Ground-state bootstrap of a ring of quartic oscillators with one diagonal

On the whole of ℝ⁴, with ħ = 1, H = ½(p_x² + p_y² + p_z² + p_w²) + V and
  V = (x² + y² + z² + w²) + 0.5(x⁴ + y⁴ + z⁴ + w⁴) + 0.5[(y − z)⁴ + (z − w)⁴] + 0.5[(x − w)⁴ + (x − y)⁴ + (x − z)⁴].
Bound the ground energy E₀ on both sides.

Bounds, including derived ones, are rounded outwards (lower ones down, upper ones up). Widths and growth factors come from the printed numbers, and keep two significant digits.

Expanded, V = 2x⁴ − 2x³y − 2x³z − 2x³w + 3x²y² + 3x²z² + 3x²w² − 2xy³ − 2xz³ − 2xw³ + 1.5y⁴ − 2y³z + 3y²z² − 2yz³ + 2z⁴ − 2z³w + 3z²w² − 2zw³ + 1.5w⁴ + x² + y² + z² + w². The ground state is invariant under (x, y, z, w) → (−x, −y, −z, −w), (y, w) → (w, y) and (x, z) → (z, x). The partial derivatives of V are
  V_x = 8x³ − 6x²y − 6x²z − 6x²w + 6xy² + 6xz² + 6xw² − 2y³ − 2z³ − 2w³ + 2x
  V_y = −2x³ + 6x²y − 6xy² + 6y³ − 6y²z + 6yz² − 2z³ + 2y
  V_z = −2x³ + 6x²z − 6xz² − 2y³ + 6y²z − 6yz² + 8z³ − 6z²w + 6zw² − 2w³ + 2z
  V_w = −2x³ + 6x²w − 6xw² − 2z³ + 6z²w − 6zw² + 6w³ + 2w
Stationarity, ⟨[H, O]⟩ = 0, gives
  O = xp_x: ⟨p_x²⟩ = 8⟨x⁴⟩ − 6⟨x³y⟩ − 6⟨x³z⟩ − 6⟨x³w⟩ + 6⟨x²y²⟩ + 6⟨x²z²⟩ + 6⟨x²w²⟩ − 2⟨xy³⟩ − 2⟨xz³⟩ − 2⟨xw³⟩ + 2⟨x²⟩
  O = yp_y: ⟨p_y²⟩ = −2⟨x³y⟩ + 6⟨x²y²⟩ − 6⟨xy³⟩ + 6⟨y⁴⟩ − 6⟨y³z⟩ + 6⟨y²z²⟩ − 2⟨yz³⟩ + 2⟨y²⟩
  O = xp_y − yp_x: −2⟨x⁴⟩ − 2⟨x³y⟩ + 6⟨x²yz⟩ + 6⟨x²yw⟩ − 6⟨xy²z⟩ − 6⟨xyw²⟩ − 2⟨xz³⟩ + 2⟨y⁴⟩ + 2⟨yz³⟩ + 2⟨yw³⟩ = 0
  O = xp_w − wp_x: −2⟨x⁴⟩ − 2⟨x³w⟩ + 6⟨x²yw⟩ + 6⟨x²zw⟩ − 6⟨xy²w⟩ − 2⟨xz³⟩ − 6⟨xzw²⟩ + 2⟨y³w⟩ + 2⟨z³w⟩ + 2⟨w⁴⟩ = 0
  O = yp_z − zp_y: −2⟨x³y⟩ + 2⟨x³z⟩ + 6⟨xy²z⟩ − 6⟨xyz²⟩ − 2⟨y⁴⟩ + 2⟨yz³⟩ − 6⟨yz²w⟩ + 6⟨yzw²⟩ − 2⟨yw³⟩ + 2⟨z⁴⟩ = 0
  O = zp_w − wp_z: −2⟨x³z⟩ + 2⟨x³w⟩ + 6⟨xz²w⟩ − 6⟨xzw²⟩ + 2⟨y³w⟩ − 6⟨y²zw⟩ + 6⟨yz²w⟩ − 2⟨z⁴⟩ − 2⟨z³w⟩ + 2⟨w⁴⟩ = 0
So E₀ = ⟨ε⟩, with ε = 6x⁴ − 6x³y − 6x³z − 6x³w + 9x²y² + 9x²z² + 9x²w² − 6xy³ − 6xz³ − 6xw³ + 4.5y⁴ − 6y³z + 9y²z² − 6yz³ + 6z⁴ − 6z³w + 9z²w² − 6zw³ + 4.5w⁴ + 2x² + 2y² + 2z² + 2w².

Every state has ⟨O†O⟩ ≥ 0, and the ground state also has ⟨O†[H, O]⟩ ≥ 0, as O cannot lower its energy. For O = ∂_x + W, with a polynomial W, these are ⟨P⟩ ≥ 0 and ⟨N⟩ ≥ 0, where
  P = xV_x + W² − W_x, N = ½V_xx − 2WV_x + 0.5|∇W|², and likewise in the other variables.

From below:
  O = ∂_x + 2.4x − 0.2y − 0.3z − 0.2w: P₁ = 8x⁴ − 6x³y − 6x³z − 6x³w + 6x²y² + 6x²z² + 6x²w² − 2xy³ − 2xz³ − 2xw³ + 7.76x² − 0.96xy − 1.44xz − 0.96xw + 0.04y² + 0.12yz + 0.08yw + 0.09z² + 0.12zw + 0.04w² − 2.4
  O = ∂_y − 0.2x + 2.1y − 0.2z: P₂ = −2x³y + 6x²y² − 6xy³ + 6y⁴ − 6y³z + 6y²z² − 2yz³ + 0.04x² − 0.84xy + 0.08xz + 6.41y² − 0.84yz + 0.04z² − 2.1
  O = ∂_z − 0.3x − 0.2y + 2.4z − 0.2w: P₃ = −2x³z + 6x²z² − 6xz³ − 2y³z + 6y²z² − 6yz³ + 8z⁴ − 6z³w + 6z²w² − 2zw³ + 0.09x² + 0.12xy − 1.44xz + 0.12xw + 0.04y² − 0.96yz + 0.08yw + 7.76z² − 0.96zw + 0.04w² − 2.4
  O = ∂_w − 0.2x − 0.2z + 2.1w: P₄ = −2x³w + 6x²w² − 6xw³ − 2z³w + 6z²w² − 6zw³ + 6w⁴ + 0.04x² + 0.08xz − 0.84xw + 0.04z² − 0.84zw + 6.41w² − 2.1
  ε − 0.5P₁ − 0.5P₂ − 0.5P₃ − 0.5P₄ = 2x⁴ − 2x³y − 2x³z − 2x³w + 3x²y² + 3x²z² + 3x²w² − 2xy³ − 2xz³ − 2xw³ + 1.5y⁴ − 2y³z + 3y²z² − 2yz³ + 2z⁴ − 2z³w + 3z²w² − 2zw³ + 1.5w⁴ − 1.965x² + 0.84xy + 1.36xz + 0.84xw − 1.245y² + 0.84yz − 0.08yw − 1.965z² + 0.84zw − 1.245w² + 4.5
This is 3.77 plus a sum of squares, whose exact Gram matrix has size 11.
Hence E₀ ≥ 3.77.

From above:
  O = ∂_x + 3.4x − 0.1y − 0.1z − 0.1w: N₅ = −54.4x⁴ + 42.4x³y + 42.4x³z + 42.4x³w − 42x²y² − 2.4x²yz − 2.4x²yw − 42x²z² − 2.4x²zw − 42x²w² + 14.8xy³ + 1.2xy²z + 1.2xy²w + 1.2xyz² + 1.2xyw² + 14.8xz³ + 1.2xz²w + 1.2xzw² + 14.8xw³ − 0.4y⁴ − 0.4y³z − 0.4y³w − 0.4yz³ − 0.4yw³ − 0.4z⁴ − 0.4z³w − 0.4zw³ − 0.4w⁴ − 1.6x² − 5.6xy − 5.6xz − 5.6xw + 3y² + 3z² + 3w² + 6.795
  O = ∂_y − 0.1x + 3.1y − 0.1z: N₆ = −0.4x⁴ + 13.6x³y − 0.4x³z − 38.4x²y² + 1.2x²yz + 38.4xy³ − 2.4xy²z + 1.2xyz² − 0.4xz³ − 37.2y⁴ + 38.4y³z − 38.4y²z² + 13.6yz³ − 0.4z⁴ + 3x² − 5.6xy − 3.4y² − 5.6yz + 3z² + 5.815
  O = ∂_z − 0.1x − 0.1y + 3.4z − 0.1w: N₇ = −0.4x⁴ − 0.4x³y + 14.8x³z − 0.4x³w + 1.2x²yz − 42x²z² + 1.2x²zw − 0.4xy³ + 1.2xy²z − 2.4xyz² + 42.4xz³ − 2.4xz²w + 1.2xzw² − 0.4xw³ − 0.4y⁴ + 14.8y³z − 0.4y³w − 42y²z² + 1.2y²zw + 42.4yz³ − 2.4yz²w + 1.2yzw² − 0.4yw³ − 54.4z⁴ + 42.4z³w − 42z²w² + 14.8zw³ − 0.4w⁴ + 3x² − 5.6xz + 3y² − 5.6yz − 1.6z² − 5.6zw + 3w² + 6.795
  O = ∂_w − 0.1x − 0.1z + 3.1w: N₈ = −0.4x⁴ − 0.4x³z + 13.6x³w + 1.2x²zw − 38.4x²w² − 0.4xz³ + 1.2xz²w − 2.4xzw² + 38.4xw³ − 0.4z⁴ + 13.6z³w − 38.4z²w² + 38.4zw³ − 37.2w⁴ + 3x² − 5.6xw + 3z² − 5.6zw − 3.4w² + 5.815
  −ε − 0.16N₅ − 0.17N₆ − 0.16N₇ − 0.17N₈ = 2.904x⁴ − 3.032x³y − 3.016x³z − 3.032x³w + 4.248x²y² − 0.012x²yz + 0.384x²yw + 4.44x²z² − 0.012x²zw + 4.248x²w² − 2.832xy³ + 0.024xy²z − 0.192xy²w − 0.012xyz² − 0.192xyw² − 3.016xz³ − 0.012xz²w + 0.024xzw² − 2.832xw³ + 1.952y⁴ − 2.832y³z + 0.128y³w + 4.248y²z² − 0.192y²zw − 3.032yz³ + 0.384yz²w − 0.192yzw² + 0.128yw³ + 2.904z⁴ − 3.032z³w + 4.248z²w² − 2.832zw³ + 1.952w⁴ − 3.244x² + 1.848xy + 1.792xz + 1.848xw − 2.382y² + 1.848yz − 3.244z² + 1.848zw − 2.382w² − 4.1515
This is −5.74 plus a sum of squares, whose exact Gram matrix has size 11.
Hence E₀ ≤ 5.74.

Give weight 1 to x, y, z and w and weight 2 to each momentum. Both conditions, for all O up to a total weight, and stationarity, for products of two such O, form a semidefinite program in the moments. Its least and greatest ⟨H⟩ bound E₀, and its duals are checked exactly. The width between the bounds is relative to the zero-point energy, E₀ − min V ≈ 4.48.

constraints | free moments | lower | upper | width | seconds
⟨V⟩ with position moments only | 19 | 0 | none | — | 0.07
weight 2, without ⟨O†[H, O]⟩ ≥ 0 | 18 | 3.90 | none | — | 0.09
weight 2 (19 operators) | 18 | 3.90 | 5.34 | 0.32 | 0.2
weight 3 (55 operators) | 56 | 4.4794 | 4.531 | 0.012 | 0.7
weight 4 (140 operators) | 138 | 4.482460 | 4.48292 | 1.0×10⁻⁴ | 5
weight 5 (316 operators) | 322 | 4.48247311 | 4.48247345 | 7.6×10⁻⁸ | 100

Trial states give E₀ ≤ 4.64 (Hartree product) and E₀ ≤ 4.48247318 (15 oscillator states a variable). The bootstrap's upper bound passes the first at weight 3.

With constraints left out at weight 3, each bound's distance from the opposite end of the best interval, [4.48247311, 4.48247318], grows by the factor in brackets:

restriction | lower | upper
momenta appear in no product | 4.471 (×3.7) | 5.22 (×15)
no O above weight 2 mixes three variables | 4.4793 (×1.0) | 4.531 (×1.0)
⟨O†O⟩ only without momenta | 2.29 (×710) | 5.25 (×16)
⟨O†O⟩ only to weight 2 | 3.90 (×190) | 5.34 (×18)
no O of weight 3 acts on x or z | 4.17 (×100) | 5.03 (×11)

The same constraints bound other means. The further columns are uncertified.

mean of | certified at weight 3 | a loose optimum at weight 2, without ⟨O†[H, O]⟩ ≥ 0 | Hartree product state
x² | [0.1850, 0.1886] | 0.2139 | 0.17
y² | [0.2015, 0.2058] | 0.24 | 0.19
xy | [0.0310, 0.0329] | 0.027 | 0 within 10⁻⁴
yw | [0.0114, 0.0154] | 0.010 | 0 within 10⁻⁴
x⁴ | [0.1004, 0.1048] | 0.08476 | 0.079
p_x² | [1.433, 1.454] | 1.22 | 1.51

The loose optimum has ⟨x⁴⟩/⟨x²⟩² = 1.85, while the true ratio is in [2.82, 3.07]. O = x + 0.98y + z + 0.98w − 0.02x³ − 0.01x²y − 0.01x²z − 0.01x²w − 0.01xz² − 0.01yz² − 0.02z³ − 0.01z²w has zero mean, ⟨O[H, O]⟩ ≤ 1.9241 and ⟨O²⟩ ≥ 1.079, so E₁ − E₀ ≤ 1.784 (diagonalization gives 1.772). The harmonic approximation min V + ½Σω, with min V ≈ 0 and ω ≈ 1.41, 1.41, 1.41, 1.41, gives 2.82, which is provably too low.